Thermal correlation of the spin-½ XY model in a field on the sawtooth chain at T = 4

The infinite sawtooth chain has sites A and B in each cell (x). With a bare letter meaning cell 0, the bonds of type 1 are the translates of A–B and A–B(−1); those of type 2 are the translates of A–A(1). Each site has Pauli matrices X, Y, Z, and H is the sum of −XᵢXⱼ − YᵢYⱼ over bonds of type 1, (1/2) XᵢXⱼ + (1/2) YᵢYⱼ over bonds of type 2 and −2 Zᵢ over sites. Bound ⟨X₁X₂⟩, where spin 1 is on A and spin 2 is on B, in any equilibrium state at temperature T = 4 that has all of H's symmetries.

Bounds are rounded outwards (lower ones down, upper ones up), unless marked "about". Gaps come from the printed numbers.

In equilibrium no local operator a can lower the free energy, which gives the energy–entropy balance ⟨a†[H,a]⟩/T ≥ ⟨a†a⟩ ln(⟨a†a⟩/⟨aa†⟩). The right side is convex, and so at least its tangent (1 + t)⟨a†a⟩ − c⟨aa†⟩ whenever c ≥ eᵗ.

Number the nearby sites 3 = B(−1), 4 = A(1), 5 = A(−1). Then [H, X₁] = 2iZ₁Y₂ + 2iZ₁Y₃ − iZ₁Y₄ − iZ₁Y₅ − 4iY₁ and [H, Z₁] = 2iY₁X₂ − 2iX₁Y₂ + 2iY₁X₃ − 2iX₁Y₃ − iY₁X₄ − iY₁X₅ + iX₁Y₄ + iX₁Y₅, and so on. Symmetry, with complex conjugation, reduces the averages needed below to m₁ = ⟨X₁X₂⟩, m₂ = ⟨Z₁Z₂⟩, m₃ = ⟨X₁X₄⟩, m₄ = ⟨X₂X₃⟩ and m₅ = ⟨X₂X₅⟩. Each inequality is scaled to whole numbers.

For a lower bound:
a = Z₂ has ⟨a†a⟩ = 1, ⟨aa†⟩ = 1 and ⟨a†[H,a]⟩ = 8m₁, and with t = 0, c = 1 gives m₁ ≥ 0.
So m₁ ≥ 0.

For an upper bound:
a = X₂ + X₁Z₂ + iY₁ + iZ₁Y₂ has ⟨a†a⟩ = 4 − 4m₂, ⟨aa†⟩ = 4 + 4m₂ and ⟨a†[H,a]⟩ = −8m₃, and with t = 1/4, c = 9/7 gives 1 + 71m₂ − 14m₃ ≥ 0.
a = Z₂ + iX₁Y₂ − iY₁X₂ − Z₁ has ⟨a†a⟩ = 4 + 8m₁ − 4m₂, ⟨aa†⟩ = 4 − 8m₁ − 4m₂ and ⟨a†[H,a]⟩ = 16 + 44m₁ − 16m₂ + 8m₄ − 4m₅, and with t = 3/2, c = 9/2 gives 12 − 45m₁ − 12m₂ + 2m₄ − m₅ ≥ 0.
Added with weights 1, 6, these make 73 − 270m₁ − m₂ − 14m₃ + 12m₄ − 6m₅ ≥ 0. As no m exceeds 1 in size, m₁ ≤ 53/135, about 0.393.

Imposing this for every a on k connected sites, at 12 equally spaced t up to ±1.375, with stationarity and positive density matrices on k + 1 sites, is a semidefinite program. Gaps are relative to a 14-site cluster's uncertified 0.17.
k | shapes of k sites | unknown averages | m₁ ≥ | m₁ ≤ | gap | time
1 | 2 | 6 | −0.003 | 1.000 | 590% | 0.3 s
2 | 2 | 25 | 0.093 | 0.277 | 108% | 0.2 s
3 | 4 | 106 | 0.135 | 0.207 | 42% | 6 s

At k = 3, the range is [−0.664, 0.658] without the balance inequalities, [0.125, 0.284] with only the negative t, [0.110, 0.214] with only the positive t, and [0.133, 0.215] with four t up to ±1.125. Leaving out stationarity gives [0.134, 0.208]. At other temperatures, with the t spaced to suit, it is [0.055, 0.063] at T = 16, [0.096, 0.122] at T = 8, [0.145, 0.253] at T = 2 and [0.109, 0.202] at T = 1.